The fifth electron miniband of a CdZnSe/ZnSe superlattice with ten layers in 34 nm

At zero in-plane momentum, an electron's envelope u(z) has H = −(d/dz) p (d/dz) + V, with p = (38.1/m) meV nm² for a relative mass m. These model layers repeat without end:

layer | material | d (nm) | V (meV) | m
1 | ZnSe | 2.5 | 250 | 0.16
2 | Cd0.3Zn0.7Se | 5 | 0 | 0.14
3 | ZnSe | 1.5 | 250 | 0.16
4 | Cd0.3Zn0.7Se | 5 | 0 | 0.14
5 | ZnSe | 2 | 250 | 0.16
6 | Cd0.15Zn0.85Se | 5 | 120 | 0.15
7 | ZnSe | 1.2 | 250 | 0.16
8 | Cd0.3Zn0.7Se | 5 | 0 | 0.14
9 | ZnSe | 0.8 | 250 | 0.16
10 | Cd0.3Zn0.7Se | 6 | 0 | 0.14

Enclose miniband 5 for all Bloch vectors, in meV.

All bounds are rounded outwards (lower ones down, upper ones up). Widths, gaps and percentages come from the printed bounds.

A free (Neumann) cut lets u jump, so it can only lower the levels. A hard (Dirichlet) one forces u = 0, and can only raise them. Neither leaves any dependence on the Bloch vector. Cutting all ten interfaces leaves boxes with levels V + p(jπ/d)², from j = 0 if free and j = 1 if hard. Here p ≈ 238.125, 272.14, 238.125, 272.14, 238.125, 254.0, 238.125, 272.14, 238.125, 272.14 and pπ²/d² ≈ 376.0, 107.4, 1045, 107.4, 587.5, 100.3, 1632, 107.4, 3672, 74.61. Rounded outwards, the free levels start 0, 0, 0, 0, 74, 107 and the hard ones 75, 108, 108, 108, 221, 299.

Cutting through the middles of layers 1, 3, 5, 7 and 9 leaves five wells.

between layers | lowest free levels ≥ | lowest hard levels ≤
1 and 3 | 41.42, 161.31 | 60.19, 239.55
3 and 5 | 40.09, 158.41 | 62.01, 247.82
5 and 7 | 143.86 | 179.16, 356.31
7 and 9 | 30.20, 144.37 | 73.58, 294.85
9 and 1 | 27.80, 121.90, 280.52 | 49.15, 195.89

Sorted, these put miniband 5 in [121.90, 179.16] and miniband 6 above 143.86, which doesn't separate them.

Each level is certified by a count. A layer's solution with end values u and w gives ⟨H − E⟩ = a(u² + w²) − 2buw, where q = √(|E − V|/p), a = pq cot qd and b = pq/sin qd (hyperbolic if E < V). Adding these forms gives an exact Schur complement, a cyclic matrix in which neighbouring interfaces couple by −b (the last by +b if u is antiperiodic). So the levels below E number Σ ⌊qd/π⌋, over layers with E > V, plus that matrix's negative pivots (Wittrick–Williams).

By Floquet theory the bottom of miniband 5 is the fifth periodic level. At E = 137.49, with p and q unrounded in the later columns:

layer | E − V | q | qd | a | b
1 | −112.51 | 0.6874 | 1.718 | 174.561 | 60.662
2 | 137.49 | 0.7108 | 3.554 | 442.242 | −482.695
3 | −112.51 | 0.6874 | 1.031 | 211.383 | 133.758
4 | 137.49 | 0.7108 | 3.554 | 442.242 | −482.695
5 | −112.51 | 0.6874 | 1.375 | 186.050 | 88.448
6 | 17.49 | 0.2624 | 1.312 | 17.642 | 68.947
7 | −112.51 | 0.6874 | 0.825 | 241.524 | 177.602
8 | 137.49 | 0.7108 | 3.554 | 442.242 | −482.695
9 | −112.51 | 0.6874 | 0.550 | 327.071 | 283.168
10 | 137.49 | 0.7108 | 4.265 | 92.889 | −214.582

From the interface before layer 1, the diagonal is 267.450, 616.803, 653.625, 653.625, 628.292, 203.692, 259.166, 683.766, 769.313, 419.960 and the corner entry 214.582. These rounded entries have pivots 267, 603, 267, 587, 231, 170, 231, 547, 344, 0.027, of the same signs as the exact ones, so the count is 4 + 0 = 4 and the bottom is above 137.49.

The top of miniband 5 is the fifth antiperiodic level. At E = 138.11:

layer | E − V | q | qd | a | b
1 | −111.89 | 0.6855 | 1.714 | 174.186 | 60.802
2 | 138.11 | 0.7124 | 3.562 | 433.748 | −475.104
3 | −111.89 | 0.6855 | 1.028 | 211.111 | 133.881
4 | 138.11 | 0.7124 | 3.562 | 433.748 | −475.104
5 | −111.89 | 0.6855 | 1.371 | 185.718 | 88.585
6 | 18.11 | 0.2670 | 1.335 | 16.289 | 69.751
7 | −111.89 | 0.6855 | 0.823 | 241.296 | 177.708
8 | 138.11 | 0.7124 | 3.562 | 433.748 | −475.104
9 | −111.89 | 0.6855 | 0.548 | 326.912 | 283.245
10 | 138.11 | 0.7124 | 4.274 | 90.817 | −214.087

From the interface before layer 1, the diagonal is 265.003, 607.934, 644.859, 644.859, 619.466, 202.007, 257.585, 675.044, 760.660, 417.729 and the corner entry −214.087. These rounded entries have pivots 265, 594, 265, 577, 228, 168, 229, 537, 340, −0.045, of the same signs as the exact ones, so the count is 4 + 1 = 5 and the top is below 138.11.

Bisecting on the same count gives the levels for each choice of cut:

cut at | bottom ≥ | top ≤ | excess over the last row's width | time
every interface | 74 | 221 | 2.4×10⁴% | –
every barrier | 121.90 | 179.16 | 9226% | 1.1 s
middle of layer 1 only | 133.73 | 142.65 | 1353% | 0.2 s on average
middle of layer 2 only | 59.7 | 155.9 | 1.6×10⁴% | –
middle of layer 3 only | 137.346 | 138.283 | 53% | –
middle of layer 4 only | 60.1 | 156.1 | 1.6×10⁴% | –
middle of layer 5 only | 137.276 | 138.251 | 59% | –
middle of layer 6 only | 136.06 | 140.14 | 564% | –
middle of layer 7 only | 134.7 | 147.0 | 1903% | –
middle of layer 8 only | 59.0 | 147.7 | 1.4×10⁴% | –
middle of layer 9 only | 128.2 | 155.8 | 4395% | –
middle of layer 10 only | 59.5 | 146.7 | 1.4×10⁴% | –
no cut | 137.492 | 138.106 | – | 0.1 s

The free cut in layer 9 loses about 9.3 at the bottom. Adding γu² just after it and subtracting γu² just before it changes nothing in the uncut crystal, but makes the bound 133.492 at γ = 29, 137.492 at γ = 57 and 124.752 at γ = 110 meV nm. These γ are chosen from the uncut crystal's edge state, as about half, once and twice its p(du/dz)/u ≈ 57.0 there.

With no cut, the bottom is also at most 137.493 and the top at least 138.105, so the width lies in [0.612, 0.614]. Miniband 4 ends in [57.438, 57.439], so the gap below lies in [80.053, 80.055]. Miniband 6 starts in [156.447, 156.448], so the gap above lies in [18.341, 18.343].